The anatomy of a DQG certificate for disulfane (HSSH), (14e, 10o)

The model geometry is C2, with these bond lengths in Å: S1–S2 2.07; S1–H1, S2–H2 1.36. Angle: H1–S1–S2 98°. Dihedral: H1–S1–S2–H2 −91°. H is the Coulomb Hamiltonian of 14 electrons in the 10 natural orbitals of a ¹A CASSCF/cc-pVDZ solution, with 10 inner orbitals (5 a, 5 b) kept full. This finite model is defined by its integrals in double precision, and its lower bounds say nothing about the continuum.

Orbitals (C2 labels; main atomic weights):
1 (a): mixed; S 3p 72%, S 3s 26%
2 (b): mixed; S 3p 96%
3 (a): σ(S1–S2); S 3s 66%, S 3p 30%
4 (b): mainly s; S 3s 80%, S 3p 15%
5 (b): σ(S–H); S 3p 59%, H 1s 39%
6 (a): σ(S–H); S 3p 62%, H 1s 36%
7 (a): σ(S1–S2); S 3p 94%
8 (b): σ*(S1–S2); S 3p 89%
9 (a): σ*(S–H); H 1s 48%, S 3p 39%
10 (b): σ*(S–H); H 1s 49%, S 3p 37%

The determinant Φ with occupations |2222222000⟩ lies at −796.2223 hartree. E is H's lowest singlet eigenvalue, in millihartree (mEh) from there, and −E will be called the correlation energy. Which spin and symmetry blocks of the D, Q and G conditions carry the lower bound, and which squares hold its slack?

Energy bounds are rounded outwards (lower ones down, upper ones up). The gaps and percentages that follow come from the printed numbers, except the channels' shares in Φ and Ψ, which are rounded to add up to 100%.

⟨H⟩ is linear in the one- and two-electron density matrices (the moments), so its minimum under conditions that every state obeys is a lower bound, here certified in interval arithmetic. The minimizing moments are called the optimum. With annihilators a, occupations n = a†a and their total N, ⟨B†B⟩ ≥ 0 for any linear combination B of monomials aa (D), a†a† (Q) or a†a (G). The moments are spin-invariant, and obey the sum rules ⟨X(N − 14)⟩ = ⟨XS_z⟩ = 0 for X = 1 or a†a. So the 14 electrons form 28 singlet and 63 triplet pairs, and the 6 holes 6 and 9. The singlet operators are P(p,q) = (a_p↑a_q↓ + a_q↑a_p↓)/√2, P(p,p) = a_p↑a_p↓ and C(p,q) = (a†_p↑a_q↑ + a†_p↓a_q↓)/√2, and the triplets are represented by R(p,q) = a_p↑a_q↑ and M(p,q) = a†_p↑a_q↓. Each condition thus splits into a singlet and a triplet channel, which are matrices with a row for each operator.

Full CI (2,500 ¹A functions) gives a state Ψ with the leading weights |2222222000⟩ 0.953, |2222220200⟩ 0.012, |2222112011⟩ 0.010, |2222202020⟩ 0.0029, |2222022002⟩ 0.0027, |2222022020⟩ 0.0027 and occupations 1.998, 1.998, 1.997, 1.995, 1.975, 1.975, 1.967, 0.039, 0.029, 0.028. Ψ proves E ≤ −58.04 and is numerically exact, so a lower bound's gap to that is its own slack. DQG gives E ≥ −63.80 in 1.6 s, a gap of 5.76 mEh, or 9.9% of the correlation energy.

The multipliers found write H − L = Σ w B†B, with L the bound and w ≥ 0 in mEh, up to the sum rules and the spin average. So in Φ the squares add up to −L = 63.8 mEh. These are the largest, with the leading terms of each normalized B (all such details are uncertified).
block | terms of B that annihilate Φ | its other terms | w | ⟨B†B⟩ in Φ | product
G singlet B | 0.48 C(7,8) − 0.33 C(10,9) − 0.32 C(9,10) + … | 0.07 C(8,7) − 0.02 C(10,3) − 0.02 C(9,2) − 0.02 C(10,7) + 0.01 C(9,4) + … | 1112 | 0.0068 | 7.56
G singlet A | 0.59 C(6,9) + 0.59 C(5,10) + 0.27 C(4,8) + … | −0.10 C(5,5) − 0.10 C(6,6) + 0.09 C(7,7) + 0.08 C(9,6) + 0.07 C(10,5) + … | 555 | 0.013 | 7.22
G singlet B | 0.56 C(5,9) + 0.54 C(6,10) − 0.24 C(7,8) + … | −0.07 C(8,7) + 0.06 C(9,5) + 0.06 C(10,6) + 0.02 C(10,3) − 0.01 C(8,3) + … | 560 | 0.013 | 7.28
Q singlet A | 0.58 P†(4,4) + 0.45 P†(3,3) + 0.36 P†(1,1) + … | 0.09 P†(8,8) + 0.05 P†(9,9) + 0.04 P†(10,10) | 644 | 0.011 | 7.08
That is 46% of the sum.

In Ψ they add up to the gap, and the bound would be exact if every B annihilated Ψ. These are the largest there.
block | terms of B that annihilate Φ | its other terms | w | ⟨B†B⟩ in Ψ | product
G singlet B | 0.48 C(7,8) − 0.33 C(10,9) − 0.32 C(9,10) + … | 0.07 C(8,7) − 0.02 C(10,3) − 0.02 C(9,2) − 0.02 C(10,7) + 0.01 C(9,4) + … | 1112 | 0.00054 | 0.600
G singlet A | 0.69 C(4,8) + 0.28 C(3,6) − 0.26 C(4,5) + … | −0.06 C(1,1) + 0.05 C(6,6) + 0.03 C(5,5) + 0.03 C(8,4) − 0.03 C(7,7) + … | 346 | 0.00075 | 0.260
G singlet B | 0.36 C(3,5) − 0.35 C(3,8) + 0.32 C(7,8) + … | 0.04 C(8,7) + 0.02 C(9,4) − 0.02 C(8,3) + 0.02 C(9,5) − 0.01 C(10,3) + … | 316 | 0.00073 | 0.231
G singlet B | 0.50 C(7,8) + 0.29 C(1,5) + 0.29 C(9,10) + … | 0.05 C(8,7) − 0.02 C(9,2) + 0.02 C(9,4) − 0.02 C(10,3) − 0.01 C(8,3) + … | 180 | 0.0012 | 0.216
That is 23% of the sum.

Each channel's share of those two sums, over all its squares before rounding, and the bound without it:
channel | rows | in Φ | in Ψ | E ≥ without it | factor on the gap
D singlet | 55 | 10% | 5% | −65.23 | ×1.25
D triplet | 45 | < 1% | < 1% | −63.80 | ×1.00
Q singlet | 55 | 24% | 17% | −80.5 | ×3.90
Q triplet | 45 | < 1% | 18% | −66.83 | ×1.53
G singlet | 100 | 42% | 41% | −201.3 | ×24.9
G triplet | 100 | 24% | 19% | −72.99 | ×2.60

Without the G singlet, the optimum violates G, for example on orbitals 7 [σ(S1–S2)], 8 [σ*(S1–S2)] and 9, 10 [σ*(S–H)]. Take B₁ = a†₈↓a₇↓, B₂ = a†₇↑a₈↑ and B₃ = a†₉↓a₁₀↓.
rounded mean of | Ψ | optimum
B₁†B₁ = n₇↓(1−n₈↓) = n₇↓ − n₇↓n₈↓ | 0.979 | 0.766
B₂†B₂ = (1−n₇↑)n₈↑ = n₈↑ − n₇↑n₈↑ | 0.015 | 0.100
B₃†B₃ = (1−n₉↓)n₁₀↓ = n₁₀↓ − n₉↓n₁₀↓ | 0.014 | 0.019
B₁†B₂ = a†₇↓a₈↓a†₇↑a₈↑ = a†₇↑a†₇↓a₈↓a₈↑ | −0.111 | −0.249
B₁†B₃ = a†₇↓a₈↓a†₉↓a₁₀↓ = a†₇↓a†₉↓a₁₀↓a₈↓ | 0.000 | 0.099
B₂†B₃ = a†₈↑a₇↑a†₉↓a₁₀↓ = a†₈↑a†₉↓a₁₀↓a₇↑ | 0.000 | 0.074
For B = B₁ + 2B₂ − 2B₃, the last column gives ⟨B†B⟩ = 0.766 + 4×0.100 + 4×0.019 − 4×0.249 − 4×0.099 − 8×0.074 = −0.742, against 0.651 in Ψ.

Without the Q singlet, the optimum violates Q, for example on orbitals 7 [σ(S1–S2)] and 8 [σ*(S1–S2)]. Take B₁ = a†₈↑a†₈↓ and B₂ = a†₇↑a†₇↓.
rounded mean of | Ψ | optimum
B₁†B₁ = (1−n₈↑)(1−n₈↓) = 1 − n₈↑ − n₈↓ + n₈↑n₈↓ | 0.977 | 0.959
B₂†B₂ = (1−n₇↑)(1−n₇↓) = 1 − n₇↑ − n₇↓ + n₇↑n₇↓ | 0.014 | 0.009
B₁†B₂ = a₈↓a₈↑a†₇↑a†₇↓ = a†₇↑a†₇↓a₈↓a₈↑ | −0.111 | −0.133
In the last column the cross term's size exceeds the Cauchy–Schwarz limit √(0.959×0.009) = 0.093. For B = B₁ + 6B₂, ⟨B†B⟩ = 0.959 + 36×0.009 − 12×0.133 = −0.313, against 0.149 in Ψ.

Without the G triplet, the optimum violates G, for example on orbitals 9, 10 [σ*(S–H)]. Take B₁ = a†₉↑a₁₀↓ and B₂ = a†₁₀↑a₉↓.
rounded mean of | Ψ | optimum
B₁†B₁ = (1−n₉↑)n₁₀↓ = n₁₀↓ − n₉↑n₁₀↓ | 0.008 | 0.000
B₂†B₂ = n₉↓(1−n₁₀↑) = n₉↓ − n₉↓n₁₀↑ | 0.009 | 0.000
B₁†B₂ = a†₁₀↓a₉↑a†₁₀↑a₉↓ = −a†₁₀↑a†₁₀↓a₉↓a₉↑ | −0.006 | −0.009
In the last column B₁ has a mean square of about zero, which by Cauchy–Schwarz leaves no room for such a cross term. For B = B₁ + B₂, ⟨B†B⟩ = 0.000 + 0.000 − 2×0.009 = −0.018, against 0.005 in Ψ.

Without the Q triplet, the optimum violates Q, for example on orbitals 7 [σ(S1–S2)] and 8 [σ*(S1–S2)]. For B = a†₇↑a†₈↑, B†B = (1−n₇↑)(1−n₈↑) = 1 − n₇↑ − n₈↑ + n₇↑n₈↑ has the mean 0.0015 in Ψ, but −0.0014 in that optimum.

Without the D singlet, the optimum violates D, for example on orbitals 7 [σ(S1–S2)], 8 [σ*(S1–S2)] and 9 [σ*(S–H)]. Take B₁ = a₇↓a₇↑, B₂ = a₈↓a₈↑ and B₃ = a₉↓a₉↑.
rounded mean of | Ψ | optimum
B₁†B₁ = n₇↑n₇↓ | 0.9810 | 0.9807
B₂†B₂ = n₈↑n₈↓ | 0.0155 | 0.0145
B₃†B₃ = n₉↑n₉↓ | 0.0068 | 0.0074
B₁†B₂ = a†₇↑a†₇↓a₈↓a₈↑ | −0.1108 | −0.1166
B₁†B₃ = a†₇↑a†₇↓a₉↓a₉↑ | −0.0093 | −0.0269
B₂†B₃ = a†₈↑a†₈↓a₉↓a₉↑ | 0.0028 | −0.0062
For B = B₁ + 5B₂ + 4B₃, the last column gives ⟨B†B⟩ = 0.9807 + 25×0.0145 + 16×0.0074 − 10×0.1166 − 8×0.0269 − 40×0.0062 = −0.1676, against 0.4069 in Ψ.

Dropping a single symmetry block of G gives these lower bounds, and factors on the gap.
symmetry | rows | singlet | triplet
A | 50 | −78.6 (×3.57) | −65.98 (×1.38)
B | 50 | −187.7 (×22.5) | −70.13 (×2.10)